Bounds on the charge gap of 1,2-dihydro-1,2-azaborine in the Pariser–Parr–Pople model

The molecule is C₄H₆BN, with the SMILES B1C=CC=CN1. Its six heavy atoms, numbered in that order, have one π orbital each, and the six bonds are 1–2–3–4–5–6 and 1–6. The Hamiltonian is H = −t Σ hᵢⱼ + Σ εᵢnᵢ + U Σ nᵢ↑nᵢ↓ + Σ Vᵢⱼ(nᵢ − zᵢ)(nⱼ − zⱼ), where hᵢⱼ = Σσ (c†ᵢσ cⱼσ + h.c.) hops along a bond. Here t = 2.4 eV and U = 11.26 eV. The site energy εᵢ is 9 eV on boron 1, −10 eV on nitrogen 6, and 0 elsewhere. The core charge zᵢ is 0 on atom 1, 2 on atom 6, and 1 elsewhere. The geometry is idealized as flat, with bonds of 1.4 Å and regular rings. The last sum has each pair of atoms once. At r Å apart, Vᵢⱼ is Ohno's form U/√(1 + (Ur/14.4)²) rounded to 0.01 eV, which at the shortest distances gives 7.59 eV at 1.40 Å, 5.25 eV at 2.425 Å and 4.68 eV at 2.80 Å.

E(N) is the lowest energy of this finite lattice model with N π electrons and any spin. We bound Δ = E(7) + E(5) − 2E(6), the model's ionization energy less its electron affinity.

Bounds are rounded outwards (lower ones down, upper ones up). Differences and percentages come from the printed numbers.

The Hückel levels are −10.8593, −3.8172, −1.5699, 1.5306, 3.7956 and 9.9202 eV, so six free electrons close a shell below a gap of 3.1005 eV. Atom by atom, the frontier orbitals are (0.17, 0.62, 0.24, −0.47, −0.55, 0.11) at −1.5699 eV and (0.12, 0.54, −0.47, −0.24, 0.62, −0.16) at 1.5306 eV. The interaction alone is least for occupations such as 201110, 201120 and 211120, with 5, 6 and 7 electrons.

energy | N = 5 | N = 6 | N = 7 | second difference
free electrons | −30.9229 | −32.4928 | −30.9622 | 3.1005
least interaction energy | −23.78 | −21.88 | −12.52 | 7.46
best determinant found (upper bounds) | −22.840 | −22.523 | −11.876 | 10.330
Lanczos vector (upper bounds) | −23.450 | −23.285 | −12.501 | 10.619

The Lanczos vectors have spins 1/2, 0 and 1/2. To prove Δ > 0, lower bounds on E(5) and E(7) must add up to more than 2×(−23.285) = −46.570 eV. For each N we minimize ⟨H⟩ over moments for which ⟨A†B⟩ is a positive semidefinite matrix and ⟨A†(Σnᵢ − N)⟩ = 0, and verify the dual solution in interval arithmetic. For N = 5 and 7 every multiplet has a member with total Sᶻ = ½, so that is fixed too. Rung 0 draws A and B from 1, cᵢσ, nᵢ, nᵢ↑nᵢ↓, cᵢ↑cᵢ↓ and the spins Sᵢ, and each later rung adds a family, all together with adjoints, spin-rotated images and i ↔ j.

rung | added | most moments | seconds | E(5) ≥ | E(6) ≥ | E(7) ≥ | Δ ≥ | Δ ≤
0 | – | 213 | 0.2 | −27.370 | −27.962 | −16.469 | 2.731 | 19.973
1 | nᵢ↓cᵢ↑ on the 6 atoms | 303 | 0.3 | −25.984 | −25.863 | −15.044 | 5.542 | 15.775
2 | c†c and cc on all 15 pairs (the D, Q and G conditions) | 1173 | 10 | −23.555 | −23.418 | −12.605 | 10.410 | 10.885
3 | Sᶻᵢcⱼ↑ + S⁻ᵢcⱼ↓ on the 6 bonds | 1377 | 13 | −23.554 | −23.418 | −12.605 | 10.411 | 10.885
4 | nᵢcⱼ↑ on the 6 bonds | 1761 | 19 | −23.548 | −23.411 | −12.600 | 10.422 | 10.871
5 | c†ⱼ↓cᵢ↑cᵢ↓ on the 6 bonds | 2277 | 24 | −23.535 | −23.386 | −12.587 | 10.448 | 10.821
6 | Sᶻᵢcₖ↑ + S⁻ᵢcₖ↓ on the 6 pairs i, k two bonds apart | 2925 | 50 | −23.526 | −23.370 | −12.578 | 10.466 | 10.789

Rung 0 is the first to prove Δ > 0. By the last, six electrons are favoured over both 5 and 7 for every chemical potential between −23.285 + 23.526 = 0.241 and −12.578 + 23.285 = 10.707 eV. From rung 1 on, the interaction provably widens the free gap of 3.1005 eV. Rung 2 shows that the determinants' 10.330 eV is too low. The last brackets on the three energies are 0.076, 0.085 and 0.077 eV wide, which makes that on Δ 0.323 eV wide, or 3.0% of the trial states' |Δ|.

Rung 6 gives these bounds when it is told less about the sector.

rung 6 with | E(5) ≥ | E(6) ≥ | E(7) ≥ | Δ ≥ | Δ ≤
no condition on Sᶻ | −23.597 | −23.370 | −12.653 | 10.320 | 10.789
only ⟨Σnᵢ⟩ = N | −23.598 | −23.370 | −12.654 | 10.318 | 10.789

These are some of the last rung's uncertified moments, with the trial states' in brackets.

moment | N = 5 | N = 6 | N = 7
⟨n₁⟩ | 0.611 (0.605) | 0.838 (0.835) | 0.933 (0.926)
⟨n₂⟩ | 0.562 (0.553) | 0.837 (0.835) | 1.019 (1.020)
⟨n₃⟩ | 0.931 (0.940) | 1.005 (1.006) | 1.187 (1.190)
⟨n₄⟩ | 0.851 (0.851) | 0.985 (0.984) | 1.038 (1.028)
⟨n₅⟩ | 0.884 (0.879) | 1.126 (1.127) | 1.352 (1.356)
⟨n₆⟩ | 1.161 (1.171) | 1.210 (1.214) | 1.471 (1.480)
Σ⟨nᵢ↑nᵢ↓⟩ | 0.780 (0.812) | 1.240 (1.267) | 1.776 (1.808)